The Hartree–Fock weight in HCBr, from energy moments

HCBr lies in the yz plane, with z pointing from C to Br and H on the +y side. It has C–H = 1.12 Å, C–Br = 1.87 Å and ∠HCBr = 101°. Ĥ is the Coulomb Hamiltonian of 8 electrons (34 more are frozen) in 7 orbitals: 14a′² 15a′² 5a″² 16a′² of Hartree–Fock (RHF) in cc-pVDZ, and the span of their 3 most occupied MP2 natural virtuals. Its rounded integrals define a finite-basis problem, not the continuum one. Energies are in mEh, with totals counted from E(RHF) = −2610.707 Eh. The Fock levels are 14a′ −566 (43% on C), 15a′ −473 (64% on Br), 5a″ −457 (91% on Br), 16a′ −376 (49% on Br), 6a″ 176, 17a′ 281 (58% on C) and 18a′ 707. Percentages are uncertified weights of orbitals on atoms and, below, of vectors in excitations i → a of the RHF determinant (only the largest are listed).

ψ is the lowest of 260 ¹A′ states (in Cs), with energy E₀. Bound w = |⟨Φ|ψ⟩|², for the RHF determinant Φ, from its Lanczos coefficients a_k (diagonal) and b_k, which encode its energy moments, and a sharp floor under the second level. Bounds are rounded outwards. Widths are taken from the printed bounds; other table entries, intermediate steps and diagnostics use unrounded values.

As exceptions, (V/D)², the share of the variance and the share of the slack come from the printed numbers.

The second ¹A′ level (78% 16a′ → 17a′), rounded down, is β = 281. A verified Cholesky factorization of Ĥ − β plus a rank-one term proves that only ψ lies below it (this step needs the whole matrix, and is not timed below). So w is Φ's whole weight below 281. These are the heaviest excitations in ψ, each with the norm V and mean energy D of its part of ĤΦ, and the first-order weight (V/D)² (all uncertified):
excitation | coupling V | energy D | (V/D)² | weight in ψ
14a′ 5a″ → 6a″ 17a′ | 92 | 996 | 0.0085 | 0.0047
5a″² → 6a″² | 66 | 880 | 0.0056 | 0.0043
15a′ 5a″ → 6a″ 17a′ | 76 | 938 | 0.0066 | 0.0042
14a′ 16a′ → 17a′ 18a′ | 94 | 1402 | 0.0045 | 0.0026
15a′² → 17a′² | 58 | 913 | 0.0040 | 0.0024

Their V² make up 48% of the variance, b₁² = 253.86². With a₁ = 0, Cantelli's inequality gives w ≥ 281²/(281² + 253.86²) ≈ 0.550. Next, a₂ = 1510.01, so the Ritz values are 755.005 ∓ √(755.005² + 253.86²) = −41.54 and 1551.55. As E₀ is below the first, averaging (Ĥ − 1551.55)² in Φ gives w ≤ (253.86² + 1551.55²)/1593.09² ≈ 0.974 (Gauss). For the other side, the pivots of the Lanczos matrix minus β start from d₁ = −281, with d₂ = 1510.01 − 281 + 253.86²/281 = 1458.4. Closing the chain with a* = β + b₂²/d₂ = 281 + 546.46²/1458.4 = 485.8 makes β an eigenvalue, with the levels −62.7, 281 and 1777.5 (Gauss–Radau) and the lowest eigenvector (1, −0.2469, 0.2460). No spectrum with these moments has less weight below β (Chebyshev–Markov–Stieltjes), so w ≥ 1/(1 + 0.2469² + 0.2460²) ≈ 0.891.

Repeating this for 10 steps (1 ms to find a_k and b_k), the lowest levels also enclose E₀ (Lehmann, Ritz). The last column uses the uncertified w = 0.96138:
k | a_k | b_k | d_k | a* | E₀ ≥ | E₀ ≤ | w ≥ | w ≤ | width/(1 − w)
1 | 0 | 254 | −281 | 52 | −229.4 | 0 | 0.550 | 1 | 12
2 | 1510 | 546 | 1458 | 486 | −62.7 | −41.5 | 0.891 | 0.974 | 2.1
3 | 2264 | 1037 | 1779 | 885 | −49.5 | −45.1 | 0.946 | 0.968 | 0.57
4 | 2304 | 1199 | 1419 | 1295 | −47.6 | −46.1 | 0.9563 | 0.9648 | 0.22
5 | 3042 | 1373 | 1748 | 1360 | −47.00 | −46.52 | 0.9599 | 0.9634 | 0.091
6 | 2495 | 1301 | 1135 | 1772 | −46.88 | −46.68 | 0.9608 | 0.9625 | 0.044
7 | 2708 | 966 | 936 | 1277 | −46.833 | −46.775 | 0.96117 | 0.96178 | 0.016
8 | 2222 | 1005 | 945 | 1350 | −46.821 | −46.801 | 0.96130 | 0.96154 | 0.0062
9 | 2287 | 1019 | 936 | 1390 | −46.8166 | −46.8104 | 0.961351 | 0.961435 | 0.0022
10 | 2199 | 826 | 809 | 1124 | −46.8153 | −46.8135 | 0.961368 | 0.961396 | 0.00073

At k = 3, 70% of the slack is in the lower bound, whose spectrum puts 0.027 at 281. The true second level has 0.0018, and the heaviest excited levels have 0.0052 at 1068 (28% 14a′² → 17a′²), 0.0028 at 1383 (23% 16a′² → 18a′²) and 0.0029 at 1582 (16% 16a′² → 18a′²), uncertified. Lowering β to 117 or 19 would leave w ≥ 0.900 or 0.681. Knowing E₀ = −46.81 would give Eckart's w ≥ 281/327.81 ≈ 0.857, and Gordon's w ≤ 1/(1 + (46.81/253.86)²) ≈ 0.968, and then [0.952, 0.964] at k = 2, [0.9593, 0.9623] at k = 3 and [0.96081, 0.96182] at k = 4.

Varying ∠HCBr, with new orbitals each time:
∠HCBr | b₁ | a₂ | b₂ | β | w ≥ (Cantelli) | w at k = 2 | w later | heaviest excitation
90° | 256 | 1492 | 551 | 282 | 0.548 | [0.887, 0.973] | [0.9574, 0.9613] at k = 5 | 0.60% 15a′ 5a″ → 6a″ 17a′
101° | 254 | 1510 | 546 | 281 | 0.550 | [0.891, 0.974] | [0.9599, 0.9634] at k = 5 | 0.47% 14a′ 5a″ → 6a″ 17a′
120° | 253 | 1504 | 523 | 258 | 0.508 | [0.886, 0.974] | [0.9612, 0.9645] at k = 5 | 0.58% 14a′ 5a″ → 6a″ 17a′
140° | 255 | 1507 | 513 | 214 | 0.414 | [0.864, 0.974] | [0.9613, 0.9651] at k = 5 | 0.66% 14a′ 5a″ → 6a″ 17a′
160° | 255 | 1518 | 501 | 173 | 0.314 | [0.835, 0.974] | [0.9618, 0.9662] at k = 5 | 0.74% 14a′ 5a″ → 17a′ 6a″